Adding strictly correlated dipoles to 5 sites of a honeycomb lattice

A finite lattice model has any number of dipoles, at most one per site. Along two unit vectors at 60°, the sites are A (1,0), B (1,1), C (2,1), D (0,2), E (2,2):

  A
   B C
  D   E

The dipolar pair energy 200/r³ is rounded to w = 200, 38, 25, 11 at squared distances r² = 1, 3, 4, 7. For 0 ≤ x ≤ 0.95 the mean occupations are ρ = A 0.85, B x, C 0.95, D 0.55, E 0.05 + x. A plan is a mixture of configurations (lists of occupied sites) with these means, and V(x) is the least mean repulsion of any plan.

The pair energies are
    B   C   D   E
A 200  38  38  11
B     200 200  38
C          38 200
D              25

Lower bounds. For a potential u on the sites, let c be the least of repulsion minus summed u over the 32 configurations. Averaging over a plan gives V(x) ≥ c + Σ u_i ρ_i(x), a line of slope u_B + u_E. Each u below is optimal at the stated x, and a configuration that attains c is in brackets.
1. At x = 0, u = (76, 116, 251, 76, 211) has c = 114 − 403 = −289 (ACD) and Σuρ = 355.4 + 327x, so V ≥ 66.4 + 327x.
2. At x = 0.95, u = (287, 638, 476, 301, 274) has c = 988 − 1976 = −988 (ABCDE) and Σuρ = 875.4 + 912x, so V ≥ −112.6 + 912x.
3. Lines 1 and 2 cross at x ≈ 0.31, where u = (238, 425, 425, 101, 236) has c = 438 − 1088 = −650 (ABC) and Σuρ = 673.4 + 661x, so V ≥ 23.4 + 661x.
4. Lines 1 and 3 cross at x ≈ 0.13, where u = (76, 238, 373, 76, 211) has c = 114 − 525 = −411 (ACD) and Σuρ = 471.3 + 449x, so V ≥ 60.3 + 449x.
5. Lines 2 and 3 cross at x ≈ 0.54, where u = (249, 586, 438, 249, 249) has c = 687 − 1522 = −835 (ABCE) and Σuρ = 777.15 + 835x, so V ≥ −57.85 + 835x.
6. Lines 3 and 4 cross at x ≈ 0.17, where u = (211, 373, 373, 76, 211) has c = 249 − 795 = −546 (ABE) and Σuρ = 586.05 + 584x, so V ≥ 40.05 + 584x.
7. Lines 3 and 5 cross at x ≈ 0.47, where u = (238, 562, 425, 238, 236) has c = 438 − 1225 = −787 (ABC) and Σuρ = 748.75 + 798x, so V ≥ −38.25 + 798x.
8. Lines 2 and 5 cross at x ≈ 0.71, where u = (276, 613, 451, 276, 249) has c = 714 − 1616 = −902 (ABCD) and Σuρ = 827.3 + 862x, so V ≥ −74.7 + 862x.
9. Lines 3 and 6 cross at x ≈ 0.22, where u = (238, 400, 400, 76, 211) has c = 438 − 1038 = −600 (ABC) and Σuρ = 634.65 + 611x, so V ≥ 34.65 + 611x.
10. Lines 5 and 7 cross at x ≈ 0.53, where u = (238, 564, 427, 238, 238) has c = 438 − 1229 = −791 (ABC) and Σuρ = 750.75 + 802x, so V ≥ −40.25 + 802x.
11. Lines 5 and 8 cross at x ≈ 0.62, where u = (263, 600, 438, 263, 249) has c = 687 − 1550 = −863 (ABCE) and Σuρ = 796.75 + 849x, so V ≥ −66.25 + 849x.
12. Lines 2 and 8 cross at x ≈ 0.76, where u = (276, 627, 465, 290, 263) has c = 714 − 1658 = −944 (ABCD) and Σuρ = 849 + 890x, so V ≥ −95 + 890x.

Upper bounds. At both ends, and wherever the highest line changes, a plan attains it:
x = 0: 0.45 AC + 0.35 ACD + 0.15 CD + 0.05 ADE costs 0.45·38 + 0.35·114 + 0.15·38 + 0.05·74 = 66.4.
Lines 1 and 4, x = 6.1/122 = 0.05: 0.45 ACD + 0.35 AC + 0.1 CD + 0.05 ACE + 0.05 BE costs 0.45·114 + 0.35·38 + 0.1·38 + 0.05·249 + 0.05·38 = 82.75.
Lines 4 and 6, x = 20.25/135 = 0.15: 0.55 ACD + 0.15 AC + 0.15 ACE + 0.1 BC + 0.05 BE costs 0.55·114 + 0.15·38 + 0.15·249 + 0.1·200 + 0.05·38 = 127.65.
Lines 6 and 9, x = 5.4/27 = 0.2: 0.55 ACD + 0.2 ACE + 0.15 BC + 0.05 ABE + 0.05 AC costs 0.55·114 + 0.2·249 + 0.15·200 + 0.05·249 + 0.05·38 = 156.85.
Lines 9 and 3, x = 11.25/50 = 0.225: 0.55 ACD + 0.225 ACE + 0.15 BC + 0.05 ABE + 0.025 ABC costs 0.55·114 + 0.225·249 + 0.15·200 + 0.05·249 + 0.025·438 = 172.125.
Lines 3 and 7, x = 61.65/137 = 0.45: 0.45 ACDE + 0.25 ABC + 0.15 BC + 0.1 ACD + 0.05 ABE costs 0.45·350 + 0.25·438 + 0.15·200 + 0.1·114 + 0.05·249 = 320.85.
Lines 7 and 10, x = 2/4 = 0.5: 0.5 ACDE + 0.3 ABC + 0.1 BC + 0.05 ABE + 0.05 BCD costs 0.5·350 + 0.3·438 + 0.1·200 + 0.05·249 + 0.05·438 = 360.75.
Lines 10 and 5, x = 17.6/33 = 8/15: 7/15 ACDE + 1/3 ABC + 1/12 BCD + 1/15 BCE + 0.05 ABE costs (7/15)·350 + (1/3)·438 + (1/12)·438 + (1/15)·438 + 0.05·249 = 23249/60.
Lines 5 and 11, x = 8.4/14 = 0.6: 0.4 ACDE + 0.2 ABC + 0.2 ABCE + 0.15 BCD + 0.05 ABE costs 0.4·350 + 0.2·438 + 0.2·687 + 0.15·438 + 0.05·249 = 443.15.
Lines 11 and 8, x = 8.45/13 = 0.65: 0.35 ACDE + 0.3 ABCE + 0.15 ABC + 0.15 BCD + 0.05 ABDE costs 0.35·350 + 0.3·687 + 0.15·438 + 0.15·438 + 0.05·512 = 485.6.
Lines 8 and 12, x = 20.3/28 = 0.725: 0.45 ABCE + 0.275 ACDE + 0.15 BCD + 0.075 ABCD + 0.05 ABDE costs 0.45·687 + 0.275·350 + 0.15·438 + 0.075·714 + 0.05·512 = 550.25.
Lines 12 and 2, x = 17.6/22 = 0.8: 0.45 ABCE + 0.2 ACDE + 0.15 ABCD + 0.15 BCDE + 0.05 ABDE costs 0.45·687 + 0.2·350 + 0.15·714 + 0.15·701 + 0.05·512 = 617.
x = 0.95: 0.45 ABCE + 0.3 ABCDE + 0.15 BCDE + 0.05 ABDE + 0.05 ACDE costs 0.45·687 + 0.3·988 + 0.15·701 + 0.05·512 + 0.05·350 = 753.8.
Mixing neighbouring plans attains it in between, so V is exact throughout. Its greatest sag below its end-to-end chord is 71.16, and relative to that the largest gap was 83% with 2 lines, 18% with 3 or 4, 4.6% with 5, 3.3% with 6 or 7 and 1.3% with 8 to 11.

At a kink two potentials are optimal, so their difference stops a combination of counts n from fluctuating:
x | slope | in every optimal plan
0.05 | 327 → 449 | n(BC) = 1
0.15 | 449 → 584 | n(AB) = 1
0.2 | 584 → 611 | n(ABC) = 2
0.225 | 611 → 661 | n(BCDE) = 2
0.45 | 661 → 798 | n(BD) = 1
0.5 | 798 → 802 | n(BCE) = 2
8/15 | 802 → 835 | 2n(B) + n(ACDE) = 4
0.6 | 835 → 849 | n(ABD) = 2
0.65 | 849 → 862 | n(ABCD) = 3
0.725 | 862 → 890 | n(BCDE) = 3
0.8 | 890 → 912 | n(ABCDE) = 4
For any bias b between 661 and 798, V(x) − bx is least at x = 0.45. Of the slope's overall rise of 585, the kink where the total number is sharp carries 22 at x = 0.8 (four dipoles). The mean total is whole at x = 0.3, with no kink.